A correlation in the Ising antiferromagnet in a field on the hyperoctagon lattice

The infinite hyperoctagon lattice has sites A, B, C and D in each cell (x,y,z). The bonds are A–B, A–C(1,0,0), A–D(0,0,−1), B–C, B–D, C–D(0,1,0) and their translates, where a bare letter means cell 0. Each site has a spin + or −, and δᵢⱼ is 1 for equal spins and 0 otherwise, while uᵢ is 1 for + and 0 for −. The Boltzmann weight has a factor (2/5)^δᵢⱼ for each bond and (5/2)^uᵢ for each site. Up to a shift of the energy's zero, that is H = −ΣJσᵢσⱼ − hΣσᵢ with βJ = −0.458 and βh = 0.458. Bound ⟨δᵢⱼ⟩ on sites B and C, averaged over the lattice's symmetries, in any periodic Gibbs state.

Bounds are rounded outwards (lower ones down, upper ones up), and the gaps between them come from the printed numbers.

Averaging over lattice symmetries keeps a state Gibbs. In a Gibbs state any finite set of free sites has Boltzmann probabilities given its boundary (the Dobrushin–Lanford–Ruelle equations), but the boundary's distribution is unknown. So any quantity's average lies between its least and greatest conditional mean, and terms that average to zero by symmetry may be added to it first. The tables give these conditional means, with one boundary state for each distinct row of means, and in each ⟨X⟩ is the wanted average.

Let site 0 = A be free, with the boundary 1 = B, 2 = C(1,0,0), 3 = D(0,0,−1). Take X = (δ₀₁ + δ₀₂ + δ₀₃)/3, Y = u₀ and V = (u₁ + u₂ + u₃)/3. By symmetry ⟨Y⟩ = ⟨V⟩.
boundary | odds +:− | X | Y | V | X + (1/16)(Y − V) | X + (1/6)(Y − V)
+++ | 4:25 | 4/29 | 4/29 | 1 | 39/464 | −0.006
++− | 1:1 | 1/2 | 1/2 | 2/3 | 0.490 | 17/36
+−− | 25:4 | 11/29 | 25/29 | 1/3 | 0.412 | 0.467
−−− | 625:16 | 16/641 | 625/641 | 0 | 0.086 | 0.187
X + (1/16)(Y − V) is least at +++, so ⟨X⟩ ≥ 39/464. X + (1/6)(Y − V) is greatest at ++−, so ⟨X⟩ ≤ 17/36.

Let sites 0 = A and 1 = B be free, with the boundary 2 = C(1,0,0), 3 = D(0,0,−1), 4 = C, 5 = D. Take X = δ₀₁, Y = (δ₀₂ + δ₀₃ + δ₁₄ + δ₁₅)/4, V = (u₀ + u₁)/2 and W = (u₂ + u₃ + u₄ + u₅)/4. By symmetry ⟨X⟩ = ⟨Y⟩ and ⟨V⟩ = ⟨W⟩.
boundary | odds ++:+−:−+:−− | X | Y | V | W | X + (18/19)(X − Y) − (5/12)(V − W) | X − (7/16)(X − Y) − (1/13)(V − W)
++++ | 4:25:25:25 | 29/79 | 29/79 | 29/79 | 1 | 0.631 | 427/1027
+++− | 4:4:25:4 | 8/37 | 53/148 | 1/2 | 3/4 | 0.186 | 0.298
++−− | 100:16:625:16 | 116/757 | 74/757 | 0.55548 | 1/2 | 0.18268 | 0.125
+−+− | 25:25:25:4 | 29/79 | 1/2 | 50/79 | 1/2 | 0.186 | 0.415
+−−− | 625:100:625:16 | 0.4693 | 0.2925 | 0.7229 | 1/4 | 0.440 | 0.356
−−−− | 15625:2500:2500:64 | 0.758 | 0.124 | 0.876 | 0 | 0.994 | 0.413
X + (18/19)(X − Y) − (5/12)(V − W) is least at ++−−, so ⟨X⟩ ≥ 0.1826. X − (7/16)(X − Y) − (1/13)(V − W) is greatest at ++++, so ⟨X⟩ ≤ 427/1027.

Let sites 0 = A, 1 = B and 2 = C be free, with the boundary 3 = C(1,0,0), 4 = D(0,0,−1), 5 = D, 6 = A(−1,0,0), 7 = D(0,1,0). Take X = (δ₀₁ + δ₁₂)/2, Y = (u₀ + u₂)/2, V = u₅ and W = (δ₀₃ + δ₀₄ + δ₁₅ + δ₂₆ + δ₂₇)/5. By symmetry ⟨Y⟩ = ⟨V⟩ and ⟨X⟩ = ⟨W⟩.
boundary | X | Y | V | W | X + (1/14)(Y − V) + (3/11)(X − W) | X − (1/15)(Y − V) − (3/11)(X − W)
+++++ | 0.2546 | 0.2546 | 1 | 0.3392 | 0.1783 | 0.327
++++− | 37/116 | 1/2 | 1 | 62/145 | 0.254 | 731/1914
+++−− | 0.3566 | 0.6434 | 1 | 241/965 | 0.360 | 0.351
++−++ | 148/905 | 148/905 | 0 | 0.145 | 0.180 | 0.148
++−+− | 37/116 | 0.369 | 0 | 0.303 | 0.350 | 0.290
++−−− | 0.453 | 0.547 | 0 | 0.169 | 0.570 | 0.339
+−++− | 0.2546 | 0.7454 | 1 | 0.4645 | 0.179 | 0.329
+−+−− | 0.224 | 25/29 | 1 | 0.268 | 0.202 | 0.245
+−−+− | 0.409 | 0.591 | 0 | 0.450 | 0.440 | 0.381
+−−−− | 0.478 | 0.762 | 0 | 0.308 | 0.579 | 0.381
−−+−− | 0.167 | 0.956 | 1 | 0.069 | 0.191 | 0.143
−−−−− | 0.495 | 0.912 | 0 | 0.158 | 0.652 | 0.342
X + (1/14)(Y − V) + (3/11)(X − W) is least at +++++, so ⟨X⟩ ≥ 0.1783. X − (1/15)(Y − V) − (3/11)(X − W) is greatest at ++++−, so ⟨X⟩ ≤ 731/1914.

Using every such identity gives a linear program for the boundary states' probabilities. Each row below adds one set of free sites, which replaces any that it contains. Gaps are relative to |⟨δᵢⱼ⟩ − 1/2|, the distance from random states, which is 0.191 at the Monte Carlo estimate ⟨δᵢⱼ⟩ ≈ 0.309.
region added | unknowns | ⟨δᵢⱼ⟩ ≥ | ⟨δᵢⱼ⟩ ≤ | gap | time
each single site | 4 | 0.084 | 0.472 | 203% | <0.01 s
A, B | 7 | 0.183 | 0.416 | 122% | <0.01 s
A, B, C | 20 | 0.208 | 0.364 | 82% | 0.01 s
A, B, C, D | 16 | 0.208 | 0.350 | 74% | 0.01 s
A, B, A(1,0,0), B(1,0,0), C(1,0,0) | 88 | 0.232 | 0.349 | 61% | 0.07 s
C(0,−1,0), A, B, C, D, A(0,0,1) | 148 | 0.255 | 0.336 | 42% | 0.2 s
A, B, C, D, C(1,0,0), D(0,1,0), A(0,0,1) | 324 | 0.264 | 0.333 | 36% | 1 s
A, B, D, A(1,0,0), B(1,0,0), C(1,0,0), A(0,0,1), B(0,0,1) | 780 | 0.275 | 0.332 | 30% | 13 s

In row 5, the range is [0.177, 0.487] from one region and its own symmetries alone, [0.205, 0.357] with identities between single sites and [0.232, 0.349] with those between pairs. The largest shifts, in total variation, that each neighbour alone can cause in a site's distribution sum to as much as 3×21/58 ≈ 1.09, so Dobrushin's criterion does not apply. With the weight (2/5)^(δᵢⱼ) changed to w^(δᵢⱼ), row 5 gives [0.018, 0.282] at w = 1/6, [0.068, 0.306] at w = 1/4, [0.404, 0.425] at w = 3/5 and [0.485, 0.489] at w = 3/4.